Raising a lower bound a few Pauli strings at a time: one N–H σ bond and one N–N σ bond of cis-diazene with its N3–H4 bond stretched to 1.70 Å, in a state of higher spin

cis-diazene (H₂N₂, SMILES [H]/N=N\[H], with its heavy atoms numbered from the left), with its N3–H4 bond stretched from 1.04 to 1.70 Å. Bond lengths in Å: N2–N3 1.20. We keep 4 electrons in 4 localized RHF/6-31G* orbitals, and freeze the other 12. Filled in the mean field: 1 = σ(N2–N3), 2 = σ(N3–H4). Empty: 3 = σ*(N3–H4), 4 = σ*(N2–N3).

Here we take a higher spin than the mean field has, and keep the same orbitals and geometry.

With 3 up and 1 down electron there are 16 determinants, which fit in 4 qubits. Qubits 1 and 2 say which orbital has no up electron, as 00, 10, 01 or 11 for orbitals 1 to 4, and qubits 3 and 4 say which holds the down electron. In Pauli strings, with rounded coefficients in millihartree and without its constant or any very small terms, H is defined as this sum:
12 X1 + 301 Z1 + 478 Z2 + 7 X3 − 292 Z3 − 4 X4 − 454 Z4 + 19 X1X2 − 55 X1Z2 + 38 Y1Y2 + 6 Z1X2 + 19 Z1Z2 + 3 X1X3 − 6 Z1Z3 + 2 Z1X4 − 3 Z1Z4 + 2 X2Z3 − 3 Z2Z3 − 2 X2X4 − 8 Z2Z4 − 11 X3X4 − 56 X3Z4 − 31 Y3Y4 − 9 Z3X4 − 11 Z3Z4 − 2 X1X2X3 − 6 X1X2X4 − 2 X1X2Z4 + 3 X1Z2Z4 − 2 X1X3X4 + 11 X1Y3Y4 − 3 X1Z3Z4 + 11 Y1Y2X3 + 3 Y1Y2Z3 − 2 Y1Y2Z4 + 3 Z1Z2X3 − 13 Z1Z2Z3 − 2 Z1X2Z4 + 13 Z1Z2X4 − 3 Z1Z2Z4 − 3 Z1Y3Y4 − 13 Z1Z3Z4 + 6 X2X3X4 + 13 X2Z3Z4 + 2 Z2X3X4 − 3 Z2X3Z4 + 2 Z2Y3Y4 − 2 Z2Z3X4 − 3 Z2Z3Z4 + 62 X1X2X3X4 + 2 X1X2Z3X4 + 52 X1X2Z3Z4 + 22 X1Z2X3Z4 + 17 X1Z2Z3X4 − 7 X1Z2Z3Z4 + 115 Y1Y2Y3Y4 + 16 Y1Y2Z3Z4 − 2 Z1X2X3X4 − 17 Z1X2X3Z4 − 17 Z1X2Z3X4 + 3 Z1X2Z3Z4 − 52 Z1Z2X3X4 + 7 Z1Z2X3Z4 − 16 Z1Z2Y3Y4 + 3 Z1Z2Z3X4 − 115 Z1Z2Z3Z4

E₀ is the lowest eigenvalue of this H. Its energy is linear in the moments, the expectation values of Pauli strings. As H is real, we can take the state to be real, so that strings with an odd number of Y's have moment zero. Minimizing ⟨H⟩ over all values of the moments that meet a chosen set of necessary conditions is a semidefinite program, and gives a lower bound (the moment or sum-of-squares hierarchy, or bootstrap).

The conditions that we impose are:
- Box bounds: every moment is within ±1.
- The square O†O has ⟨O†O⟩ ≥ 0 for every real combination O of the operators in a chosen basis, so that their moment matrix ⟨A†B⟩ is positive semidefinite. The basis can hold 1 and any string on one or two qubits, times i if it has an odd number of Y's. Products follow from X² = Y² = Z² = 1, XY = iZ, YZ = iX and ZX = iY. A moment enters the program when it first appears in H or in a condition, so a larger basis can bring new unknowns. So we test a candidate on the known part of its matrix, leaving out the operators whose products with it are new moments.

This H is small enough to diagonalize, so we do that first. To make a trial state, we take the main kets of the exact lowest state, and optimize and round their amplitudes. This trial state, which we don't normalize, gives an upper bound. Its kets give the qubits in order, with Z = 1 on 0 and Z = −1 on 1.
ψ = 500|1100⟩ − 41|0100⟩ − 29|0011⟩ + 20|1110⟩ − 6|1010⟩ + 6|0110⟩ + 6|1111⟩ − 5|0000⟩ − 5|1001⟩ + 5|0101⟩ + 4|0111⟩ + 3|0010⟩ − 3|1011⟩
Its energy is U ≈ −1630.662. By the gap we mean U minus the lower bound, and by a gain or loss a rise or fall of the lower bound. We also use E₀ to judge our progress and decide when to stop.

We start with these operators in the basis:
Basis: 1, X1, iY1, Z1, X2, iY2, Z2, X3, iY3, Z3, X4, iY4, Z4
The bound is then −2162.

At each step we look for single operators or small groups that would rule out the current minimizer, and shortlist them, mainly by cheap estimates that use ψ. We try each candidate by solving again, and keep the one that raises the bound most per operator. Those that we show or work through are picked afterwards: the winner, and a sample that favours large gains and violations. Choices are made before rounding, and ties or very near ties are broken arbitrarily. Gains, losses and computed bounds follow from the rounded gaps, so a very small gain or loss shows as zero. Moments, matrix entries, weights and other diagnostics are each rounded from unrounded values, so they can disagree in the last digits, or show as zero when small. Numbers are computed in floating point unless they are called proved. Proved bounds are rounded outwards, and the windows between them come from the printed numbers. By the minimizer we mean the optimal moments, taken near their analytic centre if they aren't unique.

The dual solution is a certificate: it writes ⟨H⟩ as the bound plus nonnegative terms, such as weighted squares. A term's slack is its value in ψ, so the slacks add up to the gap and show where the bound, or ψ, falls short. In a tight certificate, an operator's square can therefore have a large weight only if the operator nearly annihilates ψ. A certificate's split into squares isn't unique, so squares that we quote in different places can come from different splits. In tables, O combines the new operators, and perhaps some already in the basis, so that its square has a negative average at the minimizer.

Step 1. The gap is 531. We try 50 candidates, and show 7.
Terms with most slack, taking at most one from each block: 115(1 + ⟨Y1Y2Y3Y4⟩) has 102; 62(1 + ⟨X1X2X3X4⟩) has 55.
The off-diagonal moments that lower the minimizer's energy most, relative to ψ, are ⟨Y1Y2Y3Y4⟩ = −1 (−0.12 in ψ; coefficient 115 in ⟨H⟩, counting every term with this moment), ⟨X1X2X3X4⟩ = −1 (−0.11 in ψ; coefficient 62 in ⟨H⟩) and ⟨X1X2Z3Z4⟩ = −1 (−0.02 in ψ; coefficient 52 in ⟨H⟩).
add | O | ⟨O†O⟩ | in ψ | gain
X1X2 | X1X2 − 0.6 X4 − 0.5 X3 − 0.5 Z4 | −1.3 | 1.9 | 10
iX1Y3 | iY4 + 0.7 X4 + 0.7 iX1Y3 | −0.82 | 0.57 | 11
iX1Y4 | iY3 + 0.7 X3 + 0.7 iX1Y4 | −0.80 | 0.58 | 11
iZ2Y3 | iY4 + 0.7 X4 + 0.7 iZ2Y3 | −0.82 | 0.62 | 2
Z2Z4 | Z3 − Z4 − Z2Z4 | −3.0 | 1.0 | 14
Y3Y4 | Z1 − Z2 − Y3Y4 | −2.9 | 1.0 | 16
Z3Z4 | Z2 − Z3Z4 + 1 | −3.0 | 1.0 | 48
We keep Z3Z4. To see why Z3Z4 and the constant go together, note that Z3Z4|1100⟩ = |1100⟩. So this ket of ψ is annihilated by Z3Z4 − 1. Its square averages to 0.008 in ψ, against 1.0 for Z3Z4 alone. The new certificate has Z3Z4 in the square of X3 + 0.89 X4 + 0.58 Z3Z4 + 0.58 X2 − 1.08 + …, with weight 19, and its cross terms with Z3Z4 supply all of the coefficient 13 of ⟨X2Z3Z4⟩ in ⟨H⟩.

Step 2. The gap is 483. We try 50 candidates, and show 9.
The minimizer has ⟨Y1Y2Z3⟩ = −1 (0.02 in ψ; coefficient 3 in ⟨H⟩) and ⟨Z2Z3⟩ = −0.98. For O = iY2Z3 + 0.7 iY1 − 0.7 X2,
⟨O†O⟩ = 1.98 + 1.4⟨Y1Y2Z3⟩ + 1.4⟨Z2Z3⟩ = 1.98 − 1.40 − 1.37 = −0.79, against 0.61 in ψ.
Adding iY2Z3 would bring in the new moment ⟨Y2Z3Y4⟩, and constrain ⟨Y1Y2Z3⟩, whose box-bound term has slack 3. It gains 3.
Other candidates:
add | O | ⟨O†O⟩ | in ψ | gain
X1X2 | Z4 − X1X2 − Z3Z4 | −3.0 | 1.0 | 57
X1X2, X1Z2, Y1Y2 | Z4 − Z3Z4 − 0.9 X1X2 − 0.9 Y1Y2 + 0.6 X1Z2 | −9.2 | 0.40 | 101
X1X2, Z1Z2, X3X4 | X4 − X1X2 + Z1Z2 − X3X4 | −4.4 | 3.6 | 145
Y1Y2 | Z4 − Y1Y2 − Z3Z4 | −3.0 | 1.0 | 30
Z1Z2 | Z1Z2 + 0.6 Z1 + 0.6 X3 + 0.6 X4 | −1.7 | 0.94 | 21
Z1Z2, Z2X4, Y3Y4 | Z1 + 0.9 Z1Z2 − 0.9 Y3Y4 + 0.5 Z2X4 | −3.4 | 1.1 | 56
X1X3 | X2 − 0.7 iY2 − 0.7 X1X3 | −0.82 | 0.57 | 4
iY2Z4 | iY2Z4 − 0.7 iY1 − 0.7 iY2 | −0.85 | 0.59 | 2
We keep X1X2.

Step 3. The gap is 426. We try 50 candidates, and show 10.
(a) The minimizer has ⟨Y1Y2Z3Z4⟩ = −1 (0.02 in ψ; coefficient 16 in ⟨H⟩), ⟨Y1Y2Z4⟩ = 1 (0.02 in ψ; coefficient −2 in ⟨H⟩) and ⟨Z3⟩ = 0.97. For O = Z4 − Y1Y2 − Z3Z4,
⟨O†O⟩ = 3 − 2⟨Y1Y2Z4⟩ − 2⟨Z3⟩ + 2⟨Y1Y2Z3Z4⟩ = 3.00 − 2.00 − 1.94 − 2.00 = −2.94, against 1.0 in ψ.
Adding Y1Y2 would bring in the new moment ⟨Y1Y2X4⟩, and constrain ⟨Y1Y2Z3Z4⟩, ⟨Y1Y2X3⟩, ⟨Y1Y2Z3⟩ and ⟨Y1Y2Z4⟩, whose box-bound terms have slack 16 + 11 + 3 + 2 = 32. It gains 35.
(b) The minimizer has ⟨Z1Z2X4⟩ = −1 (0.00 in ψ; coefficient 13 in ⟨H⟩), ⟨Z2X3X4⟩ = −1 (−0.02 in ψ; coefficient 2 in ⟨H⟩), ⟨Z2⟩ = −1.00, ⟨Z1X3⟩ = −0.17, ⟨Z1X4⟩ = −0.04 and ⟨X3X4⟩ = −0.10. For O = Z2X4 + 0.6 Z1 + 0.6 X3 + 0.6 X4,
⟨O†O⟩ = 2.08 + 1.2⟨Z1Z2X4⟩ + 1.2⟨Z2X3X4⟩ + 1.2⟨Z2⟩ + 0.72⟨Z1X3⟩ + 0.72⟨Z1X4⟩ + 0.72⟨X3X4⟩ = 2.08 (diagonal) − 3.82 (cross terms) = −1.74, against 0.82 in ψ.
Adding Z2X4 would bring in the new moment ⟨X1Z2X4⟩, and constrain ⟨Z1Z2X4⟩, ⟨Z2Z3X4⟩ and ⟨Z2X3X4⟩, whose box-bound terms have slack 13 + 2 + 2 = 17. It gains 17.
Gains from other candidates: iY1Z3 → 3; iX1Y4 → 9; Z1X4 → 13; iY2X3 → 11; iY2Z3 → 3; Z2X3 → 9; iZ2Y4 and X3Z4 → 9; X3Z4 → 3.
We keep Y1Y2. Note that Y1Y2|1100⟩ = −X1X2|1100⟩. So this ket of ψ is annihilated by Y1Y2 + X1X2. Its square averages to 0.029 in ψ, against 1.0 for Y1Y2 alone. The new certificate has Y1Y2 in the square of X1X2 + 0.95 Y1Y2 + 0.49 Z2 + 0.17 Z3Z4 + …, with weight 51, and its cross terms with Y1Y2 supply all of the coefficient 16 of ⟨Y1Y2Z3Z4⟩ in ⟨H⟩.

Step 4. The gap is 391. We try 50 candidates, and show 10.
Terms with most slack: 115(1 + ⟨Y1Y2Y3Y4⟩) has 102; 62(1 + ⟨X1X2X3X4⟩) has 55.
Off the diagonal, the energy is lowered most by ⟨Y1Y2Y3Y4⟩ = −1 (−0.12 in ψ; coefficient 115 in ⟨H⟩), ⟨X1X2X3X4⟩ = −1 (−0.11 in ψ; coefficient 62 in ⟨H⟩), ⟨Z1Z2X3X4⟩ = 1 (0.03 in ψ; coefficient −52 in ⟨H⟩) and ⟨X1Z2X3Z4⟩ = −1 (−0.02 in ψ; coefficient 22 in ⟨H⟩).
The minimizer has ⟨X1Y3Y4⟩ = −1 (−0.01 in ψ; coefficient 11 in ⟨H⟩) and ⟨Z3⟩ = 0.98. For O = iY3 + 0.7 X3 + 0.7 iX1Y4,
⟨O†O⟩ = 1.98 − 1.4⟨Z3⟩ + 1.4⟨X1Y3Y4⟩ = 1.98 − 1.37 − 1.40 = −0.79, against 0.58 in ψ.
Adding iX1Y4 would bring in the new moments ⟨X1Y2Y4⟩, ⟨X1Z3X4⟩ and ⟨Z1Y2Y4⟩, and constrain ⟨X1Y3Y4⟩, whose box-bound term has slack 11. It gains 10.
Other candidates:
add | O | ⟨O†O⟩ | in ψ | gain
iY1X2 | Y1Y2 + 0.9 iY1X2 − 0.8 Z3Z4 + 0.8 | −0.18 | 0.026 | 2
Z1Z2 | Z1Z2 + 0.6 Z1 + 0.6 X3 + 0.6 X4 | −1.7 | 0.94 | 21
Z1Z2, Z2X3, Y3Y4 | Z1 + 0.9 Z1Z2 − 0.8 Y3Y4 + 0.5 Z2X3 | −3.3 | 0.92 | 61
Z1Z2, Z2X4, Y3Y4 | Z1 + 0.9 Z1Z2 − 0.9 Y3Y4 + 0.5 Z2X4 | −3.4 | 1.1 | 59
X1X4 | X3 + 0.7 iY3 − 0.7 X1X4 | −0.79 | 0.57 | 1
Z2X3 | Z2X3 + 0.6 Z1 + 0.6 X3 + 0.6 X4 | −1.7 | 0.92 | 9
Z2X4 | Z2X4 + 0.6 Z1 + 0.6 X3 + 0.6 X4 | −1.7 | 0.82 | 17
Y3Y4 | Z1 − Z2 − Y3Y4 | −2.9 | 1.0 | 19
Z3X4 | Z3X4 − 0.6 Z2 − 0.6 X4 + 0.6 X1X2 | −1.5 | 0.90 | 4
We keep Z1Z2. Note that Z1Z2|1100⟩ = Z3Z4|1100⟩. So this ket of ψ is annihilated by Z1Z2 − Z3Z4. Its square averages to 0.033 in ψ, against 1.0 for Z1Z2 alone. The new certificate has Z1Z2 in the square of Z1Z2 − 0.47 Z3Z4 − 0.32 X1X2 + 0.28 Z1 + …, with weight 123.

Step 5. The gap is 370. We try 50 candidates, and show 7.
The minimizer has ⟨Z1X2Z3Z4⟩ = −1 (0.00 in ψ; coefficient 3 in ⟨H⟩), ⟨Z1X2Z4⟩ = 1 (0.00 in ψ; coefficient −2 in ⟨H⟩) and ⟨Z3⟩ = 0.99. For O = Z4 − Z1X2 − Z3Z4,
⟨O†O⟩ = 3 − 2⟨Z1X2Z4⟩ − 2⟨Z3⟩ + 2⟨Z1X2Z3Z4⟩ = 3.00 − 2.00 − 1.98 − 2.00 = −2.98, against 1.0 in ψ.
Adding Z1X2 would bring in the new moments ⟨Z1X2X3⟩, ⟨Z1X2Z3⟩ and ⟨Z1X2X4⟩, and constrain ⟨Z1X2Z3Z4⟩ and ⟨Z1X2Z4⟩, whose box-bound terms have slack 3 + 2 = 5. It gains 5.
Other candidates:
add | O | ⟨O†O⟩ | in ψ | gain
X1Z4 | Z2 + X1Z4 − 0.6 X1 + 0.6 | −1.9 | 0.39 | 4
Z2X3 | Z2X3 + 0.6 X3 + 0.6 X4 − 0.6 Z4 | −1.6 | 0.92 | 6
Z2Z3 | Z2Z3 + 0.7 Z3 − 0.7 X4 | −0.83 | 0.59 | 3
X3X4 | X3X4 − 0.6 X1 + 0.6 Z2 + 0.6 X1X2 | −1.6 | 1.8 | 65
Y3Y4 | Z1 + Z1Z2 − Y3Y4 | −3.0 | 1.0 | 34
Z3X4 | Z3X4 − 0.6 X4 + 0.6 X1X2 + 0.6 Z1Z2 | −1.5 | 0.89 | 7
We keep X3X4. The new certificate has X3X4 in the square of X1X2 + 0.99 X3X4 − 0.84 Z1Z2 + 0.58 Z3Z4 + …, with weight 31, and its cross terms with X3X4 supply all of the coefficient −52 of ⟨Z1Z2X3X4⟩ in ⟨H⟩.

Step 6. The gap is 305. We try 48 candidates, and show 11.
The minimizer has ⟨Z1X2Z4⟩ = 1 (0.00 in ψ; coefficient −2 in ⟨H⟩), ⟨Z2⟩ = −1.00, ⟨Z4⟩ = 1.00 and ⟨Z1X2⟩ = −0.01. For O = Z1 − X2Z4 + 0.6 X2 + 0.6 Z1Z2,
⟨O†O⟩ = 2.72 − 2⟨Z1X2Z4⟩ + 1.2⟨Z1X2⟩ + 1.2⟨Z2⟩ − 1.2⟨Z4⟩ = 2.72 − 2.00 − 0.01 − 1.20 − 1.20 = −1.69, against 0.33 in ψ.
Adding X2Z4 would bring in the new moment ⟨X2X3Z4⟩, and constrain ⟨Z1X2Z4⟩, whose box-bound term has slack 2. It gains 3. The new minimizer satisfies this square mainly by moving ⟨Z1X2Z4⟩ from 1 to −0.01.
Other candidates:
add | O | ⟨O†O⟩ | in ψ | gain
iX1Y2 | X1X2 − 0.7 iX1Y2 + 0.7 X3X4 | −0.80 | 0.43 | 53
iY1X2 | Y1Y2 + 0.7 iY1X2 − 0.7 X3X4 | −0.81 | 0.43 | 51
Z1X2 | Z4 − Z1X2 − Z3Z4 | −3.0 | 1.0 | 6
iX1Y3 | iY4 + 0.7 X4 + 0.7 iX1Y3 | −0.82 | 0.57 | 11
Z2Z3 | Z2Z3 + 0.7 Z3 − 0.7 X4 | −0.83 | 0.59 | 2
Z2X4 | Z3 − Z2X4 + 0.6 Z2 − 0.6 X4 | −1.7 | 0.33 | 2
iX3Y4 | X3X4 − 0.7 Y1Y2 + 0.7 iX3Y4 | −0.81 | 0.43 | 55
iY3X4 | X3X4 − 0.7 Y1Y2 + 0.7 iY3X4 | −0.80 | 0.43 | 53
Y3Y4 | Z1 + Z1Z2 − Y3Y4 | −3.0 | 1.0 | 32
iZ3Y4 | X4 − X3X4 + 0.9 Y1Y2 + 0.9 iZ3Y4 | −0.17 | 1.5 | 2
We keep iX3Y4. Note that iX3Y4|1100⟩ = −X3X4|1100⟩. So this ket of ψ is annihilated by iX3Y4 + X3X4. Its square averages to 0.015 in ψ, against 1.0 for iX3Y4 alone. The new certificate has iX3Y4 in the square of X3X4 + 0.99 iX3Y4 + 0.48 Z3Z4 − 0.36 + …, with weight 185.

Step 7. The gap is 249.5. We try 50 candidates, and show 9.
Terms with most slack: 115(1 + ⟨Y1Y2Y3Y4⟩) has 102; 22(1 + ⟨X1Z2X3Z4⟩) has 22.
Off the diagonal, the energy is lowered most by ⟨Y1Y2Y3Y4⟩ = −1 (−0.12 in ψ; coefficient 115 in ⟨H⟩), ⟨X1Z2X3Z4⟩ = −1 (−0.02 in ψ; coefficient 22 in ⟨H⟩) and ⟨X1Z2Z3X4⟩ = −1 (−0.02 in ψ; coefficient 17 in ⟨H⟩).
add | O | ⟨O†O⟩ | in ψ | gain
X1Z2 | Z4 + X1Z2 − Z3Z4 | −3.0 | 1.0 | 9.3
iY1X2 | iY1X2 + Y1Y2 − 0.9 Z3Z4 + 0.8 | −0.15 | 0.024 | 3.6
Z1X2 | Z4 − Z1X2 − Z3Z4 | −3.0 | 1.0 | 7.0
iX1Y3 | iY4 + 0.7 X4 + 0.7 iX1Y3 | −0.81 | 0.57 | 10.0
X1Z3, Z2Z4, iY3X4 | Z2Z4 + 0.9 X1 − 0.9 X1Z3 − 0.5 iY3X4 | −3.3 | 1.3 | 27.4
Z1Z4, X2Z3 | X2 − Z1Z4 − X2Z3 | −3.0 | 1.0 | 5.7
iY2Z4 | iY2Z4 − 0.6 iY2 − 0.6 X1X2 − 0.6 Z1Z2 | −1.6 | 0.95 | 5.9
Z2X4 | Z2X4 − 0.6 Z3 + 0.6 X4 + 0.6 iX3Y4 | −1.6 | 0.91 | 5.4
Y3Y4 | Z1 + Z1Z2 − Y3Y4 | −3.0 | 1.0 | 129.8
We keep Y3Y4. Note that Y3Y4|1100⟩ = iX3Y4|1100⟩. So this ket of ψ is annihilated by Y3Y4 − iX3Y4. Its square averages to 0.022 in ψ, against 1.0 for Y3Y4 alone. The new certificate has Y3Y4 in the square of iX3Y4 − 0.71 Y3Y4 + 0.33 X3X4 − 0.25 Y1Y2 + …, with weight 320, and its cross terms with Y3Y4 supply all of the coefficient 115 of ⟨Y1Y2Y3Y4⟩ in ⟨H⟩.

Step 8. The gap is 119.7. We try 50 candidates, and show 11.
Terms with most slack: 22(1 + ⟨X1Z2X3Z4⟩) has 22; 17(1 + ⟨X1Z2Z3X4⟩) has 17; 17(1 − ⟨Z1X2Z3X4⟩) has 17.
(a) The minimizer has ⟨Z1Z2X3Z4⟩ = −1 (0.08 in ψ; coefficient 7 in ⟨H⟩), ⟨Z1Z2Z3X4⟩ = −1 (0.00 in ψ; coefficient 3 in ⟨H⟩), ⟨X1Z2X3Z4⟩ = −1 (−0.02 in ψ; coefficient 22 in ⟨H⟩), ⟨Y3Y4⟩ = −0.02 and ⟨X1Z2Z3X4⟩ = −1. For O = X1Z2 + Z1Z2 + X3Z4 + Z3X4,
⟨O†O⟩ = 4 + 2⟨X1Z2X3Z4⟩ + 2⟨X1Z2Z3X4⟩ + 2⟨Z1Z2X3Z4⟩ + 2⟨Z1Z2Z3X4⟩ + 2⟨Y3Y4⟩ = 4.00 − 2.00 − 2.00 − 2.00 − 2.00 − 0.04 = −4.04, against 4.0 in ψ.
Adding X1Z2, X3Z4 and Z3X4 would bring in 14 new moments, and constrain ⟨X1Z2X3Z4⟩, ⟨X1Z2Z3X4⟩, ⟨Z1Z2X3Z4⟩, ⟨X1Z2Z3Z4⟩ and 5 more, whose box-bound terms have slack 22 + 17 + 8 + 6 + 14 = 67. They gain 65.6, and separately they gain 9.4, 11.1 and 7.2.
(b) The minimizer has ⟨Z2X3Z4⟩ = 1 (−0.08 in ψ; coefficient −3 in ⟨H⟩), ⟨Z2⟩ = −1.00 and ⟨X3Z4⟩ = 0.14. For O = Z2X4 + 0.7 X4 + 0.7 iX3Y4,
⟨O†O⟩ = 1.98 + 1.4⟨Z2⟩ − 1.4⟨Z2X3Z4⟩ − 0.98⟨X3Z4⟩ = 1.98 − 1.40 − 1.40 − 0.14 = −0.96, against 0.62 in ψ.
Adding Z2X4 would bring in the new moment ⟨X1Z2X4⟩, and constrain ⟨Z2X3Z4⟩ and ⟨Z2Z3X4⟩, whose box-bound terms have slack 3 + 2 = 5. It gains 5.7.
Gains from other candidates: iX1Y2 → 11.4; X1Z2 → 9.4; X1Z2, Z1X2 and Z3X4 → 56.8; iY1X2 → 11.6; Z1X2 → 6.9; Z1X4 and X2Z3 → 15.5; iY2Z4 → 5.8; X3Z4 → 11.1; Z3X4 → 7.2.
We keep X1Z2, X3Z4 and Z3X4.

Step 9. The gap is 54.1. We try 49 candidates.
Terms with most slack: 17(1 − ⟨Z1X2Z3X4⟩) has 17; 17(1 − ⟨Z1X2X3Z4⟩) has 17; the square of iX3Y4 − 0.72 Y3Y4 + 0.32 X3X4 − 0.24 Y1Y2 + … with weight 286 has 7.
Off the diagonal, the energy is lowered most by ⟨Y1Y2Y3Y4⟩ = −0.31 (−0.12 in ψ; coefficient 115 in ⟨H⟩), ⟨Z1X2Z3X4⟩ = 1 (0.02 in ψ; coefficient −17 in ⟨H⟩) and ⟨Z1X2X3Z4⟩ = 1 (0.02 in ψ; coefficient −17 in ⟨H⟩).
As a check, we then solve for each operator not yet in the basis, with these gains: iX1Y2 → 12.1; iY1X2 → 12.3; iY1Z2 → 0.0; Z1X2 → 40.5; iZ1Y2 → 0.6; X1X3 → 0.9; iX1Y3 → 0.3; X1Z3 → 0.4; iY1X3 → 0.5; Y1Y3 → 0.3; iY1Z3 → 0.5; Z1X3 → 0.4; iZ1Y3 → 0.1; Z1Z3 → 0.5; X1X4 → 1.1; iX1Y4 → 0.9; X1Z4 → 0.2; iY1X4 → 0.3; Y1Y4 → 0.9; iY1Z4 → 2.3; Z1X4 → 0.6; iZ1Y4 → 0.3; Z1Z4 → 2.3; X2X3 → 0.6; iX2Y3 → 0.0; X2Z3 → 0.1; iY2X3 → 0.5; Y2Y3 → 0.3; iY2Z3 → 0.1; Z2X3 → 0.7; iZ2Y3 → 0.2; Z2Z3 → 0.2; X2X4 → 0.2; iX2Y4 → 0.0; X2Z4 → 2.2; iY2X4 → 0.1; Y2Y4 → 0.2; iY2Z4 → 2.3; Z2X4 → 0.2; iZ2Y4 → 0.0; Z2Z4 → 0.6; iY3X4 → 2.4; iY3Z4 → 0.4; iZ3Y4 → 0.5.
The best of these is also the best of our candidates. We keep Z1X2.

If a square averages to −v at the minimizer, forcing it up to zero should raise the bound by about kv²/2, where k is its stiffness. A new operator often gains more than that, since it allows other squares too. One extra solve gives the stiffness of every square: 1/k = gᵀ(∇²Φ)⁻¹g, where g is the gradient of that average with respect to the independent moments, and Φ = −μ Σ log det is the interior-point solver's barrier, summed over the blocks and scalar inequalities, at the central path's point with μ = gap/200. These estimates can be a poor guide, so we leave them out at steps where box bounds account for much of the gap.

Step 10. The gap is 13.59. We try 48 candidates, and show 9.
(a) The minimizer has ⟨Y1Y2Y3Y4⟩ = −0.31 (−0.12 in ψ; coefficient 115 in ⟨H⟩), ⟨Z2⟩ = −1.00, ⟨Z3Z4⟩ = 0.95 and ⟨Y1Y2X3X4⟩ = 0.06. For O = Y1Y2 + 0.9 iY1X2 + 0.8 Y3Y4 + 0.7 X3X4,
⟨O†O⟩ = 2.94 + 1.8⟨Z2⟩ + 1.6⟨Y1Y2Y3Y4⟩ + 1.4⟨Y1Y2X3X4⟩ − 1.12⟨Z3Z4⟩ = 2.94 − 1.80 − 0.50 + 0.08 − 1.06 = −0.34, against 0.014 in ψ.
Adding iY1X2 would bring in the new moments ⟨Y1X2Y3⟩, ⟨Y1X2Y4⟩ and ⟨Y1X2X3Y4⟩, and give the enlarged matrix the lowest eigenvalue −0.15, whose eigenvector's square has stiffness 250, which suggests a gain of 2.8. It gains 12.00.
(b) The minimizer has ⟨X1X2Y3Y4⟩ = 0.30 (0.11 in ψ; coefficient 0 in ⟨H⟩) and ⟨Z2⟩ = −0.999. For O = X1X2 − iX1Y2 − 0.3 Y3Y4,
⟨O†O⟩ = 2.09 + 2⟨Z2⟩ − 0.6⟨X1X2Y3Y4⟩ = 2.090 − 1.998 − 0.180 = −0.088, against 0.037 in ψ.
Adding iX1Y2 would bring in the new moments ⟨X1Y2Y3⟩, ⟨X1Y2Y4⟩ and ⟨X1Y2X3Y4⟩, and give eigenvalue −0.15 and stiffness 250, so we expect 2.8. It gains 11.88.
Gains from other candidates: iZ1Y2 and X1Z4 → 1.38; iY1X3 → 0.35; iZ1Y3 → 0.18; Z1Z3 → 0.43; iZ1Y4 → 0.17; iY2Z4 → 0.43; iY3X4 → 2.52.
We keep iY1X2.

Step 11. The gap is 1.589. We try 47 candidates, and show 6.
Off the diagonal, the energy is lowered most by ⟨Y1Y2Y3Y4⟩ = −0.126 (−0.116 in ψ; coefficient 115 in ⟨H⟩), ⟨X1Z2X3Z4⟩ = −0.07 (−0.02 in ψ; coefficient 22 in ⟨H⟩) and ⟨Z1X2Z3X4⟩ = 0.08 (0.02 in ψ; coefficient −17 in ⟨H⟩).
add | lowest eigenvector of the enlarged matrix | eigenvalue −v | eigenvector's square in ψ | k | kv²/2 | gain
Z1Z3 | 0.5 Z1Z3 + 0.4 Z3 − 0.4 Z1 − 0.4 + … | −0.025 | 0.025 | 4000 | 1.3 | 0.251
iZ1Y4 | 0.4 X4 − 0.4 Y3Y4 − 0.3 X1 + 0.2 iZ1Y4 + … | −0.0024 | 0.0057 | 4000 | 0.012 | 0.042
Z2Z3 | 0.5 Z2Z3 + 0.4 Z3 − 0.3 Z2 − 0.3 Z1 + … | −0.025 | 0.025 | 3900 | 1.2 | 0.265
iY2Z4 | 0.7 iY2 − 0.4 X2 − 0.4 iY2Z4 − 0.2 X4 + … | −0.0050 | 0.011 | 5500 | 0.069 | 0.105
iY3X4 | 0.5 Y3Y4 − 0.5 iY3X4 − 0.4 iX3Y4 − 0.3 X3X4 + … | −0.0022 | 0.00030 | 100000 | 0.24 | 0.342
iZ3Y4 | 0.6 X4 + 0.5 iZ3Y4 + 0.4 iY4 + 0.3 Z3X4 + … | −0.0050 | 0.0034 | 3900 | 0.049 | 0.284
We keep iY3X4.

Step 12. The gap is 1.247. We try 46 candidates, and show 8.
Terms with most slack: the square of Z1Z2 + 0.55 Z2 − 0.5 Z3Z4 + 1.38 + … with weight 12 has 0.54.
add | eigenvector | −v | in ψ | k | kv²/2 | gain
Z1Z3 | 0.5 Z1Z3 − 0.4 Z1 + 0.4 Z3 − 0.3 + … | −0.027 | 0.025 | 4100 | 1.5 | 0.272
iZ1Y4 | 0.4 X4 + 0.4 iY4 + 0.3 Z2 + 0.2 iZ1Y4 + … | −0.0024 | 0.0070 | 2700 | 0.008 | 0.038
Z1Z4 | 0.5 Z1Z4 − 0.4 Z1 + 0.3 Z4 + 0.3 Z3 + … | −0.026 | 0.025 | 4100 | 1.4 | 0.277
Z2Z3 | 0.6 Z2Z3 + 0.4 Z3 − 0.4 Z2 − 0.3 Z1 + … | −0.027 | 0.025 | 4300 | 1.6 | 0.281
iY2X4 | 0.4 Z2 − 0.4 Z4 + 0.07 iY2X4 + 0.4 + … | −0.0037 | 0.0024 | 6300 | 0.043 | 0.121
Z2X4 | 0.7 X4 − 0.4 X1Z2 + 0.4 Z2X4 − 0.3 X1 + … | −0.0080 | 0.0060 | 530 | 0.017 | 0.117
Z2Z4 | 0.6 Z2Z4 − 0.4 Z2 + 0.3 Z4 + 0.3 Z3 + … | −0.027 | 0.025 | 4200 | 1.5 | 0.282
iZ3Y4 | 0.6 X4 + 0.5 iZ3Y4 + 0.3 iY4 − 0.3 X1 + … | −0.0045 | 0.0017 | 2800 | 0.028 | 0.353
We keep iZ3Y4.

Step 13. The gap is 0.894. We try 45 candidates, and show 6.
The minimizer has ⟨Z1Z4⟩ = −0.954 (−0.986 in ψ), ⟨Z1⟩ = −0.978 and ⟨Z4⟩ = 0.991. For O = Z1 − Z4 − Z1Z4 + 1,
⟨O†O⟩ = 4 − 4⟨Z1Z4⟩ − 4⟨Z4⟩ + 4⟨Z1⟩ = 4.000 + 3.816 − 3.964 − 3.912 = −0.060, against 0.056 in ψ.
Adding Z1Z4 would give eigenvalue −0.026 and stiffness 4200, so we expect 1.4, except that a gain can't exceed the gap. It gains 0.275.
Gains from other candidates: X1Z3 and iY1Z3 → 0.279; Z1Z3 → 0.263; iZ1Y4 → 0.016; X2Z3 and iY2Z3 → 0.247; Z2Z4 → 0.278.
We keep Z2Z4.

Step 14. The gap is 0.616. We try 44 candidates, and show 8.
Terms with most slack: the square of iY3X4 + 0.86 X3X4 + 0.84 iY1X2 − 0.74 Y3Y4 + … with weight 42 has 0.30.
Off the diagonal, the energy is lowered most by ⟨Y1Y2Y3Y4⟩ = −0.120 (−0.116 in ψ; coefficient 115 in ⟨H⟩), ⟨X1Z2X3Z4⟩ = −0.035 (−0.018 in ψ; coefficient 22 in ⟨H⟩) and ⟨Z1X2Z3X4⟩ = 0.037 (0.020 in ψ; coefficient −17 in ⟨H⟩).
add | eigenvector | −v | in ψ | k | kv²/2 | gain
iZ1Y2 | 0.5 X2 + 0.5 iZ1Y2 − 0.4 iY2 − 0.3 Z1X2 + … | −0.0018 | 0.0017 | 4400 | 0.007 | 0.098
X1Z3 | 0.6 X3Z4 + 0.4 iY3 − 0.4 X1 + 0.3 X1Z3 + … | −0.0043 | 0.0033 | 4700 | 0.043 | 0.055
X1Z4 | 0.5 X3Z4 − 0.5 X1 + 0.4 X1Z4 − 0.4 X3 + … | −0.0071 | 0.0069 | 1300 | 0.033 | 0.027
Z1Z4 | 0.5 Z1Z4 − 0.4 X3Z4 − 0.4 Z1Z2 + 0.3 X3 + … | −0.0021 | 0.0068 | 4000 | 0.009 | 0.019
iY2X3 | 0.5 X1X2 − 0.4 iY1X2 − 0.3 iX3Y4 − 0.06 iY2X3 + … | −0.0020 | 0.0017 | 18000 | 0.036 | 0.114
Z2X3 | 0.5 X3 + 0.5 X1Z2 + 0.4 Z2X3 + 0.4 X1 + … | −0.0076 | 0.0080 | 1000 | 0.029 | 0.054
X2X4 | 0.5 Z2 − 0.5 Z4 + 0.05 X2X4 + 0.4 + … | −0.0021 | 0.0031 | 9100 | 0.020 | 0.022
iY3Z4 | 0.6 X3 + 0.5 iY3Z4 + 0.4 X1Z2 + 0.4 X1 + … | −0.0044 | 0.0031 | 4200 | 0.041 | 0.061
We keep iY2X3.

Step 15. The gap is 0.502. We try 43 candidates, and show 8.
add | eigenvector | −v | in ψ | k | kv²/2 | gain
iY1Z2 | 0.6 X1 + 0.5 iY1Z2 − 0.3 X3Z4 + 0.3 X3 + … | −0.0032 | 0.0027 | 3000 | 0.015 | 0.045
X1X4, X2X3, iX2Y3 | 0.6 X2X3 − 0.3 iY1X2 − 0.3 iY2X3 + 0.3 X1X2 + … | −0.013 | 0.0015 | 1500 | 0.13 | 0.401
X1Z4 | 0.5 X3Z4 − 0.5 X1 + 0.4 X1Z4 − 0.3 X3 + … | −0.0054 | 0.0060 | 770 | 0.011 | 0.018
Y1Y4, X2X3, iX2Y3 | 0.7 X2X3 − 0.3 iY1X2 − 0.3 iY2X3 + 0.3 X1X2 + … | −0.012 | 0.0018 | 1500 | 0.11 | 0.392
X2X3 | 0.5 X1X2 − 0.4 iY2X3 + 0.4 X2X3 − 0.4 iY1X2 + … | −0.0057 | 0.0028 | 1100 | 0.018 | 0.052
Y2Y3 | 0.5 Z3Z4 + 0.4 Z4 − 0.4 Z1Z2 − 0.3 Y2Y3 + … | −0.0028 | 0.0024 | 450 | 0.002 | 0.014
Z2X3 | 0.5 X1Z2 + 0.5 X3 + 0.4 Z2X3 + 0.4 X1 + … | −0.0057 | 0.0071 | 610 | 0.010 | 0.050
iY2X4 | 0.5 Z2 + 0.4 iY1X2 − 0.4 X1X2 + 0.04 iY2X4 + … | −0.0012 | 0.0027 | 60000 | 0.043 | 0.118
We keep X1X4, X2X3 and iX2Y3.

Step 16. The gap is 0.101. We try 40 candidates, and show 6.
add | eigenvector | −v | in ψ | k | kv²/2 | gain
iX1Y3 | 0.4 Z1 − 0.4 iY1X2 − 0.3 Y1Y2 + 0.05 iX1Y3 + … | −0.00071 | 0.000043 | 120000 | 0.030 | 0.054
X1Z3 | 0.4 iY1X2 − 0.3 X1Z2 − 0.3 X1Z3 + 0.3 Y1Y2 + … | −0.00064 | 0.000058 | 81000 | 0.017 | 0.020
iZ1Y3 | 0.4 iY1X2 − 0.4 Z1 + 0.2 iZ1Y3 − 0.3 + … | −0.00043 | 0.000061 | 140000 | 0.013 | 0.022
iX1Y4 | 0.5 X1X4 + 0.5 iX1Y4 − 0.4 Z1 + 0.3 iX3Y4 + … | −0.0015 | 0.00008 | 7800 | 0.009 | 0.026
iX2Y4 | 0.5 iY1X2 − 0.5 X1X2 + 0.3 Z3 − 0.04 iX2Y4 + … | −0.00064 | 0.000089 | 230000 | 0.047 | 0.058
iY2X4 | 0.5 X1X2 − 0.5 iY1X2 − 0.3 Z3 − 0.04 iY2X4 + … | −0.00079 | 0.000073 | 140000 | 0.044 | 0.064
We keep iY2X4.

With 20 operators added, the bound is −1630.699 and the gap is 0.037. We stop here, because little is left to gain in this way.

Putting every allowed operator into the basis would leave a gap of 0.035.

The sum-of-squares certificate for the conditions that we chose, rounded to rational numbers and verified in exact arithmetic, proves E₀ ≥ −1630.699. These are some of its main squares:
weight | operator | slack
301 | iY1X2 − 0.54 X1X2 + 0.47 Y1Y2 − 0.17 X1Z2 + … | 0.015
208 | Y3Y4 − 0.65 iX3Y4 − 0.56 iY3X4 − 0.22 X3X4 + … | 0.003
102 | X2X3 − 0.65 iY2X3 + 0.33 iX2Y3 − 0.24 iY3X4 + … | 0.002
95 | Z3Z4 − 0.62 Z1Z2 + 0.38 iX3Y4 + 0.28 X3X4 + … | 0.008
32 | Z3 − 0.9 Z4 − 0.66 Z1Z2 + 0.59 X3X4 + … | 0.003
26 | X3Z4 + 0.92 iY3 + 0.37 X1Z2 − 0.35 Z1Z2 + … | 0.002

With the trial state, we have proved −1630.699 ≤ E₀ ≤ −1630.661, a window of 0.038. Our earlier diagonalization gave E₀ ≈ −1630.697, so the lower bound is off by 0.002 and the upper by 0.036.